Casimir inequalities for the spin-(1, ½, 1, 3/2, ½) Heisenberg chain of corner-sharing hexagons

Each cell n ∈ ℤ has spins aₙ, bₙ, cₙ, dₙ and fₙ of lengths 1, ½, 1, 3/2 and ½ (ħ = 1), and

H = Σₙ [2 (aₙ·bₙ + aₙ·cₙ + dₙ·aₙ₊₁ + fₙ·aₙ₊₁) − 3 (bₙ·dₙ + cₙ·fₙ)].

Bound the ground-state energy per cell, e, in exact rationals by adding angular momenta.

Bounds and percentage ranges are rounded outwards (lower ends down, upper ends up), but a fraction's decimal after ≈ is rounded to the nearest. The gap and percentages come from the printed bounds.

Averaged over n, let x = ⟨aₙ·bₙ⟩, y = ⟨aₙ·cₙ⟩, z = ⟨dₙ·aₙ₊₁⟩, u = ⟨fₙ·aₙ₊₁⟩, v = ⟨bₙ·dₙ⟩ and w = ⟨cₙ·fₙ⟩, so that e = 2x + 2y + 2z + 2u − 3v − 3w. A block here is two groups of spins, with one coupling inside each and one between them. The pairs in a group of total length A add up to [A(A + 1) − Σs(s + 1)]/2, and groups of lengths A ≥ B have a scalar product in [−B(A + 1), AB]. A block's lowest level is a linear inequality on the means, and a linear program combines these.

Single bonds give x ≥ −1, y ≥ −2, z ≥ −5/2, u ≥ −1, v ≤ 3/4 and w ≤ 1/2, so e ≥ −2 − 4 − 5 − 2 − 9/4 − 3/2 = −67/4 = −16.75.

Blocks of three spins:
- a₂·(d₁ + c₂) ≥ −1×(5/2 + 1), so y + z ≥ −7/2 (the last optimum had −9/2).
Then e = 2x + 2(y + z) + 2u − 3v − 3w ≥ −2 − 7 − 2 − 9/4 − 3/2 = −59/4 = −14.75. An optimal point is x = −1, y = −3/2, z = −2, u = −1, v = 3/4, w = 1/2.

Blocks of four spins:
- a₂·(d₁ + b₂ + c₂) ≥ −1×(3 + 1), so x + y + z ≥ −4 (was −9/2).
- a₂·(f₁ + b₂ + c₂) ≥ −1×(2 + 1), so x + y + u ≥ −3 (was −7/2).
- a₂·(d₁ + f₁ + b₂) ≥ −1×(5/2 + 1), so x + z + u ≥ −7/2 (was −4).
- a₂·(d₁ + f₁ + c₂) ≥ −1×(3 + 1), so y + z + u ≥ −4 (was −9/2).
Then e = (2/3)(x + y + z) + (2/3)(x + y + u) + (2/3)(x + z + u) + (2/3)(y + z + u) − 3v − 3w ≥ −8/3 − 2 − 7/3 − 8/3 − 9/4 − 3/2 = −161/12 ≈ −13.4167. An optimal point is x = −5/6, y = −4/3, z = −11/6, u = −5/6, v = 3/4, w = 1/2.

Blocks of five spins:
- a₂·(d₁ + f₁ + b₂ + c₂) ≥ −1×(7/2 + 1), so x + y + z + u ≥ −9/2 (was −29/6).
Then e = 2(x + y + z + u) − 3v − 3w ≥ −9 − 9/4 − 3/2 = −51/4 = −12.75. An optimal point is x = −1/2, y = −3/2, z = −3/2, u = −1, v = 3/4, w = 1/2. Such blocks of six gain nothing in x, y, z, u, v and w alone.

All two-group blocks of up to six among seven consecutive spins (ordered a₁, b₁, c₁, d₁, f₁, a₂, …), with 30 unknowns, stay at −51/4.

From above, take products of blocks in which two groups at full length are coupled to their least total spin. The projection theorem gives the moments, and a bond between blocks has their product. Periods of 1 and 2 cells were searched.
- Single spins, repeated every cell: point a₁ up and b₁, c₁, d₁, f₁ down. Then x = −1/2, y = −1, z = −3/2, u = −1/2, v = 3/4 and w = 1/2, so e ≤ −43/4 = −10.75.
- Pairs: nothing lower was found.
- Up to five spins, repeated every cell: couple d₁ + f₁ + b₂ + c₂ (spin 7/2) with a₂ to total spin 5/2, pointing up, so that, for example, ⟨d₁·a₂⟩ = −27/14, ⟨f₁·a₂⟩ = −9/14, ⟨a₂·c₂⟩ = −9/7, ⟨dᶻ₁⟩ = 135/98, ⟨fᶻ₁⟩ = 45/98, ⟨cᶻ₂⟩ = 45/49 and ⟨aᶻ₂⟩ = −5/7. Then x = −9/14, y = −9/7, z = −27/14, u = −9/14, v = 6075/9604 and w = 2025/4802, so e ≤ −116811/9604 ≈ −12.1627.

Numerically, weighted clusters of 9 spins certify e ≥ −12.540 (0.3 s for the best cluster tried), and a matrix-product state of bond dimension 32 certifies e ≤ −12.401 (0.9 s). The gap between the rational bounds −51/4 and −116811/9604 is 0.587, about 4.7% of |e| ≈ 12.401. By the numerical bounds, the rational lower bound's own error is 35 to 60% of that gap.

The matrix-product state has x = −0.586, y = −1.289, z = −1.943, u = −0.611, v = 0.712 and w = 0.469 (uncertified). Its excess over −51/4, which includes its own error, is the sum of each inequality's slack times its multiplier:

inequality | slack | multiplier | product
x + y + z + u ≥ −9/2 | 0.071 | 2 | 0.142
v ≤ 3/4 | 0.038 | 3 | 0.114
w ≤ 1/2 | 0.031 | 3 | 0.093

These products, from the rounded means, add up to 0.349.